The quantum defect of the 1s ns series around a charge 6 with an inner muon

In atomic units and in the continuum, with a fixed centre, H = p₁²/414 + p₂²/2 − 6/r₁ − 6/r₂ + 1/r₁₂. Write its levels with L = 0 and even parity as −3726 + εₙ, for n = 1, 2, …, and bound εₙ.

Final and intermediate bounds are rounded outwards (lower ones down, upper ones up), with their coefficients rounded in the safe direction. Gaps come from the printed bounds.

1. Projection. Let P put particle 1 in e^(−1242r), at −3726. States orthogonal to P lie above −1863/2 − 18 = −1899/2 even without repulsion. As ⟨r₁²⟩ = 1/514188 ≤ 0.00140², Pr₁₂P ≤ √(r² + 0.00140²)P, with r = r₂. By Cauchy–Schwarz 1/r₁₂ ≥ P(Pr₁₂P)⁻¹P, so the εₙ lie above the s levels of V = −6/r + 1/√(r² + 0.00140²).

2. Tangents. With y = r/0.00140, the repulsion is 0.0014f(y)/r², where f = y²/√(1 + y²). Its slope y(y² + 2)/(1 + y²)^(3/2) rises until y = √2 and then stays above 1, so f lies above its tangents of slope at most 1, whose coefficients are rounded down here. Each gives a Coulomb potential with a 1/r² term, which is solved by lowering ℓ and n by some δ. The rows include the best of six tangents tried.
At y = 8/15, the line 0.836y − 0.196 gives V ≥ −5.164/r − 0.000275/r², δ = 0.5 − √(0.5² − 0.00055) ≤ 0.000551 and ε₁ ≥ −5.164²/(2·0.999449²) ≥ −13.3482.
At y = 3/4, the line 0.984y − 0.288 gives V ≥ −5.016/r − 0.000404/r², δ = 0.5 − √(0.5² − 0.000808) ≤ 0.000809 and ε₁ ≥ −5.016²/(2·0.999191²) ≥ −12.6006.
At y² = (√5 − 1)/2, the line y − 0.301 gives V ≥ −5/r − 0.000422/r², δ = 0.5 − √(0.5² − 0.000844) ≤ 0.000845 and ε₁ ≥ −5²/(2·0.999155²) ≥ −12.5212.

3. Trial states. The cloud of e^(−1242r) has the potential 1/r − (1242 + 1/r)e^(−2484r) < 1/r. So outer orbitals of charge 5 give εₙ ≤ −25/(2n²), by min–max. For e^(−5r) the exponential term takes off a further (5/1247)³·(1242 + 1247) ≥ 0.00016, so ε₁ ≤ −25/2 − 0.00016 ≤ −12.5001.

Result: −12.5212 ≤ ε₁ ≤ −12.5001. Relative to the fully screened binding energy, 25/2, the gaps are 6.8% (slope 0.836), 0.80% (slope 0.984) and 0.17% (slope 1). Higher up, with the best of these lines each time:
−3.1277 ≤ −5²/(2·1.999155²) ≤ ε₂ ≤ −25/8 = −3.125
−1.38968 ≤ −5²/(2·2.999155²) ≤ ε₃ ≤ −25/18 ≤ −1.38888
−0.50017 ≤ −5²/(2·4.999155²) ≤ ε₅ ≤ −1/2 = −0.5
−0.0312527 ≤ −5²/(2·19.999155²) ≤ ε₂₀ ≤ −1/32 = −0.03125
Every member's quantum defect lies between 0 and 0.000845.